Two-electron density-matrix bounds for carbonyl sulfide (OCS) with C–S at 1.9 Å, (12e, 10o)

The model geometry is linear, with these bond lengths in Å: C–O 1.16; C–S 1.56. From there C–S is set to 1.9 Å, the pieces moving rigidly. H is the Coulomb Hamiltonian of 12 electrons in the 10 natural orbitals of a ¹A₁ CASSCF/cc-pVDZ solution, with 9 inner orbitals (7 a₁, 1 b₁, 1 b₂) kept full. This finite model is defined by its integrals in double precision, and its lower bounds say nothing about the continuum.

Orbitals (C2v labels; main atomic weights):
1 (b₁), 2 (b₂): π(C–S); S 3p 88%, C 2p 12%
3 (a₁): σ(C–O); O 2p 62%, C 2s 24%
4 (a₁): σ(C–S); S 3p 35%, C 2p 31%, C 2s 26%
5 (b₁), 6 (b₂): π(C–O); O 2p 73%, C 2p 23%
7 (b₁), 8 (b₂): π*(C–O, C–S); C 2p 62%, O 2p 25%
9 (a₁): σ*(C–S); S 3p 55%, C 2s 32%
10 (a₁): σ*(C–O); C 2p 40%, O 2p 17%, O 2s 14%, non-valence 13%

The determinant Φ with occupations |2222220000⟩ lies at −510.2356 hartree. E is H's lowest singlet eigenvalue, in millihartree (mEh) from there, and −E will be called the correlation energy. How closely does each positivity condition bound E, and what does it forbid?

Energy bounds are rounded outwards (lower ones down, upper ones up). The gaps and percentages that follow come from the printed numbers, and are rounded down where marked ≥.

⟨H⟩ is linear in the one- and two-electron density matrices (the moments), so its minimum under conditions that every state obeys is a lower bound, here certified in interval arithmetic. The minimizing moments are called the optimum. With annihilators a, occupations n = a†a and their total N, ⟨B†B⟩ ≥ 0 for any linear combination B of monomials aa (D), a†a† (Q) or a†a (G). For aaa (T1) or a†aa (T2), the three-electron terms cancel in ⟨B†B + BB†⟩ ≥ 0. The moments are spin-invariant, and obey the sum rules ⟨X(N − 12)⟩ = ⟨XS_z⟩ = 0 for X = 1 or a†a. So the 12 electrons form 21 singlet and 45 triplet pairs, and the 8 holes 10 and 18. The 755 distinct moments fill blocks of these sizes.
operators | A₁ | A₂ | B₁ | B₂
D, Q, spin 0 | 22 | 9 | 12 | 12
D, Q, spin 1 | 12 | 9 | 12 | 12
G, spin 0 | 34 | 18 | 24 | 24
G, spin 1 | 34 | 18 | 24 | 24
T1, spin 1/2 | 92 | 72 | 83 | 83
T1, spin 3/2 | 28 | 36 | 28 | 28
T2, spin 1/2 | 280 | 216 | 252 | 252
T2, spin 3/2 | 120 | 108 | 111 | 111

H couples Φ by V = 252 mEh to a function with occupations |2222111100⟩ that lies Δ = 1387 above it, so those two alone reach about Δ/2 − √(V² + Δ²/4) = −44. Full CI (3,588 ¹A₁ functions) gives a state Ψ with the leading weights |2222220000⟩ 0.906, |2222111100⟩ 0.016, |2222022000⟩ 0.010, |2222200200⟩ 0.010, |1221221010⟩ 0.0075, |2121220110⟩ 0.0075 and occupations 1.983, 1.983, 1.978, 1.957, 1.950, 1.950, 0.066, 0.066, 0.046, 0.020. Ψ proves E ≤ −172.653 and is numerically exact, so a lower bound's gap to that is its own slack. Among cheaper upper bounds, CISD (97 functions) gives −155.5, CISDT (473 functions) gives −161.3 and CISDTQ (1,435 functions) gives −171.68.

In the ladder, Pauli caps each spin orbital at one electron. An eigenvalue is the least value of a condition's mean square over B with coefficients of norm 1, and the last column has those below −10⁻⁵ of the next two conditions, at each optimum.
conditions | E ≥ | gap | gap over −E | seconds | eigenvalues
D | −13507 | 13334.347 | 7723% | 0.6 | Q −5.0, G −30
D+Pauli | −10906 | 10733.347 | 6217% | 0.7 | Q −1.0, G −10
DQ | −1307 | 1134.347 | 657% | 0.7 | G −1.7, T1 −0.40
DG | −220.2 | 47.547 | 28% | 0.9 | Q −0.068, T1 −0.061
DQG | −196.7 | 24.047 | 14% | 1.1 | T1 −0.010, T2 −0.015
DQG+T1 | −186.78 | 14.127 | 8.2% | 2.7 | T2 −0.011
DQG+T2 | −174.279 | 1.626 | 0.94% | 17 | –
DQG+T1+T2 | −174.279 | 1.626 | 0.94% | 17 | –

D alone lets orbital 3 [σ(C–O)] hold 5.05 electrons, and Pauli closes 20% of the D gap.

The D+Pauli optimum violates Q, for example on orbital 1 [π(C–S)]. For B = a†₁↑a†₁↓, B†B = (1−n₁↑)(1−n₁↓) = 1 − n₁↑ − n₁↓ + n₁↑n₁↓ has the mean 0.002 in Ψ, but −0.914 in that optimum. In all, Q closes 89% of the D+Pauli gap. Imposing this inequality alone gives E ≥ −10544, or 3.8% of the gain from Q.

The DQ optimum violates G, for example on orbitals 1, 2 [π(C–S)] and 7, 8 [π*(C–O, C–S)]. Take B₁ = a†₂↓a₈↓ and B₂ = a†₁↑a₇↑.
rounded mean of | Ψ | DQ
B₁†B₁ = (1−n₂↓)n₈↓ = n₈↓ − n₂↓n₈↓ | 0.007 | 0.163
B₂†B₂ = (1−n₁↑)n₇↑ = n₇↑ − n₁↑n₇↑ | 0.007 | 0.163
B₁†B₂ = a†₈↓a₂↓a†₁↑a₇↑ = −a†₁↑a†₈↓a₇↑a₂↓ | 0.006 | −0.497
In the last column the cross term's size exceeds the Cauchy–Schwarz limit √(0.163×0.163) = 0.163. For B = B₁ + B₂, ⟨B†B⟩ = 0.163 + 0.163 − 2×0.497 = −0.668, against 0.026 in Ψ. In all, G closes 98% of the DQ gap. Imposing this 2×2 block alone gains next to nothing. All of G on these 4 orbitals gives E ≥ −1277, or 2.7% of the gain from G.

The DG optimum violates Q, for example on orbitals 1, 2 [π(C–S)]. Take B₁ = a†₂↑a†₂↓ and B₂ = a†₁↑a†₁↓.
rounded mean of | Ψ | DG
B₁†B₁ = (1−n₂↑)(1−n₂↓) = 1 − n₂↑ − n₂↓ + n₂↑n₂↓ | 0.002 | −0.003
B₂†B₂ = (1−n₁↑)(1−n₁↓) = 1 − n₁↑ − n₁↓ + n₁↑n₁↓ | 0.002 | −0.003
B₁†B₂ = a₂↓a₂↑a†₁↑a†₁↓ = a†₁↑a†₁↓a₂↓a₂↑ | 0.001 | −0.021
The last column's −0.003 for B₁ is already impossible, and the cross term makes it worse. For B = B₁ + B₂, ⟨B†B⟩ = −0.003 − 0.003 − 2×0.021 = −0.048, against 0.006 in Ψ. In all, Q closes 49% of the DG gap. Imposing this 2×2 block alone gives E ≥ −219.7, or 2.1% of the gain from Q. All of Q on these 2 orbitals gives E ≥ −219.3, or 3.8% of that gain.

The DQG optimum violates T1, for example on orbitals 3 [σ(C–O)], 4 [σ(C–S)], 9 [σ*(C–S)] and 10 [σ*(C–O)]. Take B₁ = a₁₀↑a₉↓a₉↑, B₂ = a₁₀↑a₄↓a₄↑ and B₃ = a₁₀↑a₄↓a₃↑ (braces are anticommutators).
rounded mean of | Ψ | DQG
{B₁†, B₁} = n₉↑n₉↓n₁₀↑ + (1−n₉↑)(1−n₉↓)(1−n₁₀↑) = 1 − n₉↑ − n₉↓ − n₁₀↑ + n₉↑n₉↓ + n₉↑n₁₀↑ + n₉↓n₁₀↑ | 0.9560 | 0.9485
{B₂†, B₂} = n₄↑n₄↓n₁₀↑ + (1−n₄↑)(1−n₄↓)(1−n₁₀↑) | 0.0146 | 0.0126
{B₃†, B₃} = n₃↑n₄↓n₁₀↑ + (1−n₃↑)(1−n₄↓)(1−n₁₀↑) | 0.0035 | 0.0013
{B₁†, B₂} = [n₁₀↑ + (1−n₁₀↑)]a†₉↑a†₉↓a₄↓a₄↑ = a†₉↑a†₉↓a₄↓a₄↑ | −0.0821 | −0.0875
{B₁†, B₃} = [n₁₀↑ + (1−n₁₀↑)]a†₉↑a†₉↓a₄↓a₃↑ = a†₉↑a†₉↓a₄↓a₃↑ | −0.0116 | 0.0097
{B₂†, B₃} = [n₄↓n₁₀↑ − (1−n₄↓)(1−n₁₀↑)]a†₄↑a₃↑ = −(1 − n₄↓ − n₁₀↑)a†₄↑a₃↑ | 0.0049 | 0.0057
For B = B₁ + 6B₂ − 8B₃, the last column gives ⟨B†B + BB†⟩ = 0.9485 + 36×0.0126 + 64×0.0013 − 12×0.0875 − 16×0.0097 − 96×0.0057 = −0.2671, against 0.4356 in Ψ. In all, T1 closes 41% of the DQG gap. Imposing this 3×3 block alone gives E ≥ −196.4, or 3.0% of the gain from T1. All of T1 on these 4 orbitals gives E ≥ −195.3, or 14% of that gain.

The DQG optimum violates T2, for example on orbitals 4 [σ(C–S)], 5 [π(C–O)], 7 [π*(C–O, C–S)] and 9 [σ*(C–S)]. Take B₁ = a†₅↓a₇↑a₄↑ and B₂ = a†₄↓a₉↑a₄↑.
rounded mean of | Ψ | DQG
{B₁†, B₁} = n₄↑(1−n₅↓)n₇↑ + (1−n₄↑)n₅↓(1−n₇↑) = n₅↓ − n₄↑n₅↓ + n₄↑n₇↑ − n₅↓n₇↑ | 0.0296 | 0.0320
{B₂†, B₂} = n₄↑(1−n₄↓)n₉↑ + (1−n₄↑)n₄↓(1−n₉↑) | 0.0041 | 0.0000
{B₁†, B₂} = −[n₄↑ + (1−n₄↑)]a†₄↓a†₇↑a₉↑a₅↓ = −a†₄↓a†₇↑a₉↑a₅↓ | −0.0031 | −0.0079
In the last column B₂ has a mean square of about zero, which by Cauchy–Schwarz leaves no room for such a cross term. For B = B₁ + 3B₂, ⟨B†B + BB†⟩ = 0.0320 + 9×0.0000 − 6×0.0079 = −0.0154, against 0.0479 in Ψ. In all, T2 closes 93% of the DQG gap. Imposing this 2×2 block alone gains next to nothing. All of T2 on these 4 orbitals gives E ≥ −196.5, or 0.9% of the gain from T2.

The DQG+T1 optimum violates T2, for example on orbitals 1 [π(C–S)], 5, 6 [π(C–O)] and 7, 8 [π*(C–O, C–S)]. Take B₁ = a†₈↓a₇↑a₆↑, B₂ = a†₁↓a₅↑a₁↑ and B₃ = a†₇↓a₇↑a₅↑, with {B₁†, B₂} = 0.
rounded mean of | Ψ | DQG+T1
{B₁†, B₁} = n₆↑n₇↑(1−n₈↓) + (1−n₆↑)(1−n₇↑)n₈↓ = n₈↓ + n₆↑n₇↑ − n₆↑n₈↓ − n₇↑n₈↓ | 0.03331 | 0.03599
{B₂†, B₂} = n₁↑(1−n₁↓)n₅↑ + (1−n₁↑)n₁↓(1−n₅↑) | 0.00582 | 0.00694
{B₃†, B₃} = n₅↑n₇↑(1−n₇↓) + (1−n₅↑)(1−n₇↑)n₇↓ | 0.00787 | 0.00617
{B₁†, B₃} = −[n₇↑ + (1−n₇↑)]a†₆↑a†₇↓a₈↓a₅↑ = −a†₆↑a†₇↓a₈↓a₅↑ | −0.00483 | −0.00681
{B₂†, B₃} = −[n₅↑ + (1−n₅↑)]a†₁↑a†₇↓a₇↑a₁↓ = −a†₁↑a†₇↓a₇↑a₁↓ | 0.00547 | 0.00615
For B = B₁ − 4B₂ + 5B₃, the last column gives ⟨B†B + BB†⟩ = 0.03599 + 16×0.00694 + 25×0.00617 − 10×0.00681 − 40×0.00615 = −0.01282, against 0.05608 in Ψ. In all, T2 closes 88% of the DQG+T1 gap. Imposing this 3×3 block alone gains next to nothing. All of T2 on these 5 orbitals gives E ≥ −186.60, or 1.4% of the gain from T2.

The optima's moments, here and above, are uncertified. In this selection, n with no arrow counts both spins, and S is an orbital's spin.
rounded mean of | Ψ | DQG+T1+T2 | DQG+T1 | DQG | DQ
n₁, n₂ | 1.983 | 1.982 | 1.972 | 1.973 | 1.305
n₃ | 1.978 | 1.978 | 1.976 | 1.973 | 1.650
n₄ | 1.957 | 1.955 | 1.954 | 1.946 | 1.629
n₅, n₆ | 1.950 | 1.948 | 1.942 | 1.940 | 1.608
n₇, n₈ | 0.066 | 0.069 | 0.077 | 0.082 | 0.774
n₉ | 0.046 | 0.048 | 0.064 | 0.067 | 0.950
n₁₀ | 0.020 | 0.020 | 0.023 | 0.024 | 0.397
a†₇↑a†₇↓a₅↓a₅↑ | −0.103 | −0.104 | −0.113 | −0.116 | −0.180
a†₉↑a†₉↓a₄↓a₄↑ | −0.082 | −0.084 | −0.084 | −0.088 | −0.092
a†₁₀↑a†₁₀↓a₃↓a₃↑ | −0.038 | −0.038 | −0.043 | −0.058 | −0.090
S₅·S₇ | −0.016 | −0.015 | −0.014 | −0.014 | −0.010
S₄·S₉ | −0.012 | −0.011 | −0.013 | −0.017 | 0.009

So −174.279 ≤ E ≤ −172.653. CISD provably holds at least 155.5/196.7 ≥ 79.0% of the correlation energy by DQG, and 155.5/174.279 ≥ 89.2% by DQG+T1+T2.